The order of the low levels of He₅⁸⁺ (square pyramid, R = 1.25 bohr)

Two electrons move in the continuum around fixed nuclei: He(1) is the apex of a square pyramid with every edge R, and He(2), He(3), He(4) and He(5) go round its base, where R = 1.25. In atomic units Ĥ = h₁ + h₂ + 1/r₁₂, with h = −∇²/2 − 2/r_He(1) − 2/r_He(2) − 2/r_He(3) − 2/r_He(4) − 2/r_He(5). Energies omit the nuclear repulsion, 8·4/1.25 + 2·4/1.768 ≈ 30.125. The point group is C4v, with He(1) at (0, 0, 0.71) and He(2) at (0.88, 0, −0.18) and the others placed by symmetry. Levels are numbered 1¹A₁, 2¹A₁, … in each sector. How much of their order can be proved?

Bounds are rounded outwards (lower ones down, upper ones up). Gaps come from the printed numbers.

The states of h below −2.55 are counted by the eigenvalues above 1 of its Birman–Schwinger kernel. Expanding that in 1925 Sturmians, with a bound on the rest, shows that eigenvalue number 27 is at most 0.95, so there are only 26: 8×a₁ + 6×e + 3×b₁ + 3×b₂. Gaussian orbitals |i⟩ approximate those, and 2×a₁ + e + b₂ more allow for correlation. Bounds on their residuals prove h ≥ Σ eᵢ|i⟩⟨i| − 2.55(1 − P), where P projects on all 31. These are the main ones used below, with their radius about the centre of charge, their mean inverse distance from each kind of centre (which shows where they sit) and their e:

orbital | √⟨r²⟩ | ⟨1/r_He(1)⟩ | ⟨1/r_He(2)⟩ | e
1a₁ | 0.832 | 1.39 | 1.09 | −9.464
1e | 1.05 | 0.86 | 1.16 | −7.552
2a₁ | 1.02 | 1.89 | 0.90 | −7.134
1b₁ | 1.19 | 0.76 | 1.19 | −6.086
3a₁ | 1.4 | 0.83 | 0.80 | −5.059
1b₂ | 1.5 | 0.70 | 0.79 | −4.672
4a₁ | 1.5 | 0.83 | 0.73 | −4.628
2e | 1.5 | 0.89 | 0.73 | −4.545

Without repulsion a configuration has its bare energy, the sum of its e. A state with an electron outside P is only known to lie above −9.464 − 2.55 = −12.014, a ceiling on every bound from these orbitals. Bazley's projection restores part of the repulsion: by Cauchy–Schwarz, 1/r₁₂ is at least the operator that is (Q r₁₂ Q)⁻¹ on a set Q of configurations and 0 elsewhere, so that replacement lowers every level. Here Q holds all 961 products, and the true Ĥ in the same space gives upper bounds (28 s). Each gap is relative to the level's distance below the one-electron ion at −9.461.

level | leading configuration (uncertified) | its bare energy | lower | upper | gap
1¹A₁ | (1a₁)² 98% | −9.464 − 9.464 = −18.928 | −17.873 | −17.811 | 0.74%
1³E | 1a₁ 1e over 99% | −9.464 − 7.552 = −17.016 | −16.269 | −16.243 | 0.38%
1¹E | 1a₁ 1e 98% | −9.464 − 7.552 = −17.016 | −15.969 | −15.866 | 1.6%
1³A₁ | 1a₁ 2a₁ over 99% | −9.464 − 7.134 = −16.598 | −15.812 | −15.780 | 0.51%
2¹A₁ | 1a₁ 2a₁ 96% | −9.464 − 7.134 = −16.598 | −15.528 | −15.415 | 1.9%
1¹B₁ | 1a₁ 1b₁ 76% | −9.464 − 6.086 = −15.550 | −14.813 | −14.772 | 0.77%
1³B₁ | 1a₁ 1b₁ over 99% | −9.464 − 6.086 = −15.550 | −14.792 | −14.742 | 0.95%
1³A₂ | (1e)² over 99% | −7.552 − 7.552 = −15.104 | −14.347 | −14.310 | 0.76%
1¹B₂ | (1e)² 95% | −7.552 − 7.552 = −15.104 | −14.335 | −14.293 | 0.87%
3¹A₁ | (1e)² 86% | −7.552 − 7.552 = −15.104 | −14.167 | −14.059 | 2.3%
2¹B₁ | (1e)² 74% | −7.552 − 7.552 = −15.104 | −14.076 | −13.909 | 3.8%
2³E | 1e 2a₁ over 99% | −7.552 − 7.134 = −14.686 | −13.947 | −13.910 | 0.83%
2¹E | 1e 2a₁ 90% | −7.552 − 7.134 = −14.686 | −13.887 | −13.838 | 1.1%
2³A₁ | 1a₁ 3a₁ 98% | −9.464 − 5.059 = −14.523 | −13.833 | −13.799 | 0.78%
4¹A₁ | 1a₁ 3a₁ 89% | −9.464 − 5.059 = −14.523 | −13.698 | −13.620 | 1.9%
5¹A₁ | 1a₁ 4a₁ 70% | −9.464 − 4.628 = −14.092 | −13.466 | −13.395 | 1.8%
1³B₂ | 1a₁ 1b₂ 99% | −9.464 − 4.672 = −14.136 | −13.452 | −13.423 | 0.73%
3³A₁ | 1a₁ 4a₁ 98% | −9.464 − 4.628 = −14.092 | −13.431 | −13.402 | 0.74%
2¹B₂ | 1a₁ 1b₂ 94% | −9.464 − 4.672 = −14.136 | −13.382 | −13.319 | 1.6%
3³E | 1a₁ 2e 98% | −9.464 − 4.545 = −14.009 | −13.323 | −13.289 | 0.89%

The same calculation puts every other level at −13.250 or above, so exactly 9·1 + 2·2 + 6·3 + 3·6 = 49 states lie lower, counting each level's spin and spatial degeneracy. The proved order is 1¹A₁ < 1³E < 1¹E < 1³A₁ < 2¹A₁ < {1¹B₁, 1³B₁} < {1³A₂, 1¹B₂} < {3¹A₁, 2¹B₁, 2³E} < 2¹E < 2³A₁ < 4¹A₁ < {5¹A₁, 1³B₂, 3³A₁} < {2¹B₂, 3³E}, with chains of overlapping enclosures in braces. Within braces, 3¹A₁ lies below 2³E. Repulsion puts 3³A₁ below 2¹B₂, although 1a₁ 4a₁ starts 0.044 above 1a₁ 1b₂.

Separate Temple–Lehmann bounds with correlated Gaussians narrow 1¹A₁ to [−17.8186369, −17.8185555], 1³E to [−16.245683, −16.245285] and 1¹E to [−15.881176, −15.880577].

Where one configuration makes up at least half of both a triplet and a singlet of the same symmetry, the best of these enclosures test Hund's rule. The means are those of the pure configuration in each spin:

configuration | levels | ⟨r₁₂⟩ | ⟨1/r₁₂⟩ | singlet − triplet | lower level
1a₁ 1e | 1³E, 1¹E | 1.44, 1.06 | 0.781, 1.22 | [0.364109, 0.365106] | triplet
1a₁ 2a₁ | 1³A₁, 2¹A₁ | 1.37, 1.05 | 0.826, 1.27 | [0.252, 0.397] | triplet
1a₁ 1b₁ | 1³B₁, 1¹B₁ | 1.39, 1.34 | 0.813, 1.00 | [−0.071, 0.020] | undecided
1e 2a₁ | 2³E, 2¹E | 1.45, 1.34 | 0.783, 0.935 | [0.023, 0.109] | triplet
1a₁ 3a₁ | 2³A₁, 4¹A₁ | 1.56, 1.49 | 0.743, 0.936 | [0.101, 0.213] | triplet
1a₁ 1b₂ | 1³B₂, 2¹B₂ | 1.58, 1.55 | 0.731, 0.821 | [0.041, 0.133] | triplet
1a₁ 4a₁ | 3³A₁, 5¹A₁ | 1.64, 1.61 | 0.706, 0.810 | [−0.064, 0.036] | undecided